Lower bounds from smaller clusters, for t d p̄ p̄ π⁻

Five point charges move in continuous three-dimensional space, with H = Σ pᵢ²/2mᵢ + Σᵢ<ⱼ qᵢqⱼ/rᵢⱼ and ħ = 1. Particles 1 to 5 are t, d, p̄, p̄, π⁻, with charges +1, +1, −1, −1, −1 and masses 26.58, 17.75, 8.88, 8.88, 1.321 in muon masses, so that energies are in muonic hartree. Only Coulomb forces act, and nothing decays. E is the bottom of the spectrum, at zero total momentum, with identical particles symmetric in space. Labels such as 13 name groups of particles. Bound E by splitting H.

Bounds are rounded outwards (lower ones down, upper ones up). Gaps, and percentages of them, come from the printed numbers.

If H is split into pieces, E is at least the sum of their ground energies. An attraction −g/r with kinetic energy νk²/2, where the momentum k is conjugate to the separation, has the ground energy −g²/(2ν). An isolated pair has ν = 1/mᵢ + 1/mⱼ:
attracting pairs | g | ν | energy alone
13, 14 | 1 | 1/26.58 + 1/8.88 | −3.328
15 | 1 | 1/26.58 + 1/1.321 | −0.6292
23, 24 | 1 | 1/17.75 + 1/8.88 | −2.959
25 | 1 | 1/17.75 + 1/1.321 | −0.6147

Drop the repulsions (12, 34, 35, 45) and divide each particle's kinetic energy equally among its attractions. Rounded down, the pairs get ν₁₃ = ν₁₄ = 0.06884; ν₁₅ = 0.3910; ν₂₃ = ν₂₄ = 0.07508; ν₂₅ = 0.3972, so E ≥ −½[2 × 1/0.06884 + 1/0.3910 + 2 × 1/0.07508 + 1/0.3972] ≥ −30.384. Better, particle 1 gives 0.5 to 13 and 0.5 to 14; 2 gives 0.5 to 23 and 0.5 to 24; 3 gives 0.54 to 13 and 0.46 to 23; 4 gives 0.54 to 14 and 0.46 to 24; 5 gives 0.5 to 15 and 0.5 to 25. Then ν₁₃ = ν₁₄ = 0.07962; ν₁₅ = ν₂₅ = 0.3785; ν₂₃ = ν₂₄ = 0.07997, and E ≥ −½[2 × 1/0.07962 + 2 × 1/0.3785 + 2 × 1/0.07997] ≥ −27.707.

At zero total momentum p₁ can be eliminated, and any combination Σcₙpₙ with cⱼ − cᵢ = 1 (and c₁ = 0) is conjugate to the separation of i and j. A semidefinite program picks
k₁₃ = 0.421p₂ + p₃ + 0.253p₄ + 0.282p₅, ν₁₃ = 0.1094
k₁₄ = 0.421p₂ + 0.253p₃ + p₄ + 0.282p₅, ν₁₄ = 0.1094
k₁₅ = 0.032p₂ + 0.021p₃ + 0.021p₄ + p₅, ν₁₅ = 0.401
k₂₃ = −0.483p₂ + 0.517p₃ − 0.15p₄ − 0.128p₅, ν₂₃ = 0.1158
k₂₄ = −0.483p₂ − 0.15p₃ + 0.517p₄ − 0.128p₅, ν₂₄ = 0.1158
k₂₅ = −0.04p₂ − 0.01p₃ − 0.01p₄ + 0.96p₅, ν₂₅ = 0.403
To three decimals, Σνk² is 0.094p₂² + 0.15p₃² + 0.15p₄² + 0.794p₅² + 0.075p₂·p₃ + 0.075p₂·p₄ + 0.075p₂·p₅ + 0.075p₃·p₄ + 0.076p₃·p₅ + 0.076p₄·p₅, and twice the kinetic energy is 0.094p₂² + 0.15p₃² + 0.15p₄² + 0.795p₅² + 0.075p₂·p₃ + 0.075p₂·p₄ + 0.075p₂·p₅ + 0.075p₃·p₄ + 0.075p₃·p₅ + 0.075p₄·p₅. Unrounded, the latter minus the former is positive semidefinite. So E ≥ −½[2 × 1/0.1094 + 1/0.401 + 2 × 1/0.1158 + 1/0.403] ≥ −20.264.

A triple can also keep part of a repulsion. Each takes a positive part of the kinetic form, which fixes its three ν (rounded here, with their shares of the isolated values; the rest of each is spent in triples that lack that pair). Its energy is at least inf (hφ)/φ for its Hamiltonian h and any φ > 0 (Barta). Here log φ is a polynomial of 255 terms in compactified distances, and Bernstein expansions verify the infimum. With optimized shares:
134: potential −0.44/r₁₃ − 0.44/r₁₄ + 0.5/r₃₄, with ν₁₃ = 0.05603 (37%), ν₁₄ = 0.05603 (37%), ν₃₄ = 0.01269 (5.6%). Its pair 13 alone would have −1.728, and the triple is above −1.7444.
135 (and likewise 145): potential −0.16/r₁₃ − 0.5/r₁₅ + 0.5/r₃₅, with ν₁₃ = 0.02208 (15%), ν₁₅ = 0.21561 (27%), ν₃₅ = 0.12836 (15%). Its pair 13 alone would have −0.5797, and the triple is above −0.5897.
234: potential −0.42/r₂₃ − 0.42/r₂₄ + 0.5/r₃₄, with ν₂₃ = 0.06102 (36%), ν₂₄ = 0.06102 (36%), ν₃₄ = 0.00218 (0.97%). Its pair 23 alone would have −1.445, and the triple is above −1.4548.
235 (and likewise 245): potential −0.16/r₂₃ − 0.5/r₂₅ + 0.5/r₃₅, with ν₂₃ = 0.02309 (14%), ν₂₅ = 0.22549 (28%), ν₃₅ = 0.11417 (13%). Its pair 23 alone would have −0.5544, and the triple is above −0.5646.
123 (and likewise 124): potential −0.4/r₁₃ − 0.42/r₂₃ + 0.5/r₁₂, with ν₁₃ = 0.06129 (41%), ν₂₃ = 0.06758 (40%), ν₁₂ = 0.00034 (0.36%). Its pair 23 alone would have −1.305, and the triple is above −1.3154.
No attraction goes to 125. So E ≥ −1.7444 − 2 × 0.5897 − 1.4548 − 2 × 0.5646 − 2 × 1.3154 ≥ −8.139.

From above, 300 correlated Gaussians give E ≤ −6.542, in ball arithmetic. Relative to that energy:
pieces | E ≥ | gap | seconds
pairs, equal shares | −30.384 | 364% | –
pairs, tuned shares | −27.707 | 324% | –
pairs, mixed momenta | −20.264 | 210% | 0.03
triples | −8.139 | 24% | 90
Thus −8.139 ≤ E ≤ −6.542, from the row for triples. Triples close 88% of the gap that pairs leave.

The rest is uncertified. The triples' own trial energies add up to −8.053, so up to about 5.4% of their gap comes from bounding them, and the rest from the splitting. With the repulsions dropped, the best triples would give about −19.5. In the Gaussian state the repulsion is 2.98 (12), 2.85 (34) and 0.0242 (35, 45), or 43% of the pairs' gap of 13.722. Each triple's mean in that state exceeds its bound. The last column is the loss, relative to |E|, of the best splitting without that triple and its copies.
triple | mean | excess, over all copies | loss without it
134 | −1.4659 | 0.2785 | 19%
135 (×2) | −0.4545 | 0.2704 | 11%
234 | −1.1414 | 0.3134 | 16%
235 (×2) | −0.4213 | 0.2866 | 11%
123 (×2) | −1.0916 | 0.4476 | 62%

The relaxations' optimal ⟨1/r⟩, beside the Gaussian state's:
pairs | coupling | pairs' optimum | triples' optimum | Gaussians
12 | +1 | dropped | 1.8 | 2.98
13, 14 | −1 | 9.14 | 4.5 | 4.95
15 | −1 | 2.49 | 0.90 | 0.0121
23, 24 | −1 | 8.64 | 4.0 | 4.51
25 | −1 | 2.48 | 0.95 | 0.0121
34 | +1 | dropped | 1.1 | 2.85
35, 45 | +1 | dropped | not resolved | 0.0121